Entropy of a three-state model with anisotropic exclusions on the square lattice

Each site of the infinite square lattice is in one of the states a, b, c. Neighbours along x may not form the pairs ac, bb or cc, and neighbours along y may not form the pairs aa, bb or cc, in either order. All allowed configurations have weight 1. Bound κ = lim Z^(1/N), where Z sums these weights on a rectangle of N sites with free boundaries. The entropy per site is ln κ.

Bounds are rounded outwards (lower ones down, upper ones up). Gaps and percentages come from the printed numbers.

Let λₙ and μₙ be the growth factors of Z per row on an open strip and on a cylinder, with rows of n sites along y. Building Z column by column instead uses a matrix S that is symmetric, because the weights are mirror symmetric. Rayleigh's principle for S, with half of a strip as trial vector, gives κ^(n−m) ≥ λₙ/λₘ for odd m < n, and tr Sⁿ gives κⁿ ≤ μₙ for even n (Calkin–Wilf).

Each growth factor is the top eigenvalue of a transfer matrix T. Rows equivalent under spatial symmetry form one class. Entry (i, j) sums the weights of all rows of class j that can follow one of class i. Rows that are forbidden, or that nothing can follow, are left out.

Strip of 1, on a, b, c: T = [1 1 0; 1 0 1; 0 1 0] has the characteristic factor x³ − x² − 2x + 1, so λ₁ ≈ 1.8019.
Strip of 2, on ab, ac, bc: T = [1 1 1; 1 0 0; 1 0 1] has the characteristic factor x³ − 2x² − x + 1, so λ₂ ≈ 2.2470. Closing it changes nothing, so μ₂ = λ₂.
Strip of 3, on aba, abc, aca, acb, bab, bac, bcb, cac, cbc: T = [0 0 1 2 1 0 1 0 0; 0 0 0 1 1 0 1 0 0; 1 0 0 0 0 0 0 0 0; 1 1 0 0 0 0 0 0 0; 1 2 0 0 0 0 0 1 1; 0 0 0 0 0 1 0 0 0; 1 2 0 0 0 0 0 0 1; 0 0 0 0 1 0 0 0 0; 0 0 0 0 1 0 1 0 0] has the characteristic factor x⁸ − 13x⁶ + 23x⁴ − 10x² + 1, so λ₃ ≈ 3.3150.
Cylinder of 3, on abc alone: μ₃ = 1.
Strip of 4, on abab, abac, abca, abcb, acab, acac, acbc, babc, bacb, bcac, bcbc, cabc: T = [1 0 1 1 0 1 1 1 0 1 1 0; 0 0 0 0 1 0 0 0 1 0 0 0; 1 0 1 1 0 0 0 0 0 0 0 0; 1 0 1 1 0 0 1 1 0 0 1 0; 0 1 0 0 0 0 0 0 0 0 0 0; 1 0 0 0 0 0 0 0 0 0 0 0; 1 0 0 1 0 0 0 0 0 0 0 0; 1 0 0 1 0 0 0 1 0 1 1 0; 0 1 0 0 0 0 0 0 0 0 0 1; 1 0 0 0 0 0 0 1 0 0 0 0; 1 0 0 1 0 0 0 1 0 0 1 0; 0 0 0 0 0 0 0 0 1 0 0 0] has the characteristic factor x⁷ − 4x⁶ − 7x⁵ + 13x⁴ + 11x³ − 8x² − 2x + 1, so λ₄ ≈ 4.8102.
Cylinder of 4, on abab, abac, abcb, acac, acbc, bcbc: T = [1 0 2 1 2 1; 0 1 0 0 0 0; 1 0 2 0 1 1; 1 0 0 0 0 0; 1 0 1 0 0 0; 1 0 2 0 0 1] has the characteristic factor x⁴ − 3x³ − 7x² + 1, so μ₄ ≈ 4.5334.
Cylinder of 6, on ababab, ababac, ababcb, abacac, abacbc, abcabc, abcacb, abcbac, abcbcb, acacac, acacbc, acbcbc, bcbcbc: T = [1 0 3 0 0 0 3 0 3 1 3 3 1; 0 0 0 1 1 0 0 0 0 0 0 0 0; 1 0 3 0 0 0 2 0 3 0 1 2 1; 0 1 0 0 0 0 0 0 0 0 0 0 0; 0 1 0 0 0 0 0 1 0 0 0 0 0; 0 0 0 0 0 1 0 0 0 0 0 0 0; 1 0 2 0 0 0 1 0 1 0 0 0 0; 0 0 0 0 1 0 0 0 0 0 0 0 0; 1 0 3 0 0 0 1 0 3 0 0 1 1; 1 0 0 0 0 0 0 0 0 0 0 0 0; 1 0 1 0 0 0 0 0 0 0 0 0 0; 1 0 2 0 0 0 0 0 1 0 0 0 0; 1 0 3 0 0 0 0 0 3 0 0 0 1] has the characteristic factor x⁸ − 9x⁷ − 13x⁶ + 72x⁵ − 18x⁴ − 49x³ + 18x² + 3x − 1, so μ₆ ≈ 9.5988.

Each eigenvalue lies between a Rayleigh quotient and the largest ratio (Tv)ᵢ/vᵢ of a positive vector (Collatz–Wielandt), and what follows uses those enclosures unrounded, or the exact values. The table takes the best m, and gives the least gap so far in ln κ over the entropy, Δ ≈ 0.377 per site.
n | m | κ ≥ | κ ≤ | gap/Δ | time
2 | 1 | 1.2469 | 1.4990 | 49% | <0.01 s
3 | 1 | 1.3563 | – | 27% | <0.01 s
4 | 3 | 1.4510 | 1.4592 | 1.5% | <0.01 s
5 | 3 | 1.4553 | – | 0.71% | <0.01 s
6 | 5 | 1.45710 | 1.45782 | 0.13% | <0.01 s
7 | 5 | 1.45752 | – | 0.055% | <0.01 s
8 | 7 | 1.457683 | 1.457751 | 0.012% | 0.05 s
9 | 7 | 1.457724 | – | 0.0049% | 0.05 s
10 | 9 | 1.4577400 | 1.4577467 | 0.0012% | 0.8 s
11 | 9 | 1.4577441 | – | 0.00047% | 0.8 s
12 | 11 | 1.45774572 | 1.45774638 | 0.00012% | 9 s

Parity matters here: λ₃/λ₂ = 1.475 exceeds κ and μ₃^(1/3) = 1.000 is below κ. In ln κ, the row n = 4 lies 1.2% of Δ below the best lower bound and 0.26% above the best upper one, whereas the naive λ₄^(1/4) = 1.481 lies 4.2% above the upper. Strips and cylinders with rows along x give 1.45719 ≤ κ ≤ 1.45779 up to n = 8.

Altogether 0.37689121 ≤ ln κ ≤ 0.37689167. Averaging each interaction independently, like Pauling, gives κ ≈ 3 × 2/3 × 5/9 = 1.1111, whose logarithm lies 72% of Δ below the lower bound.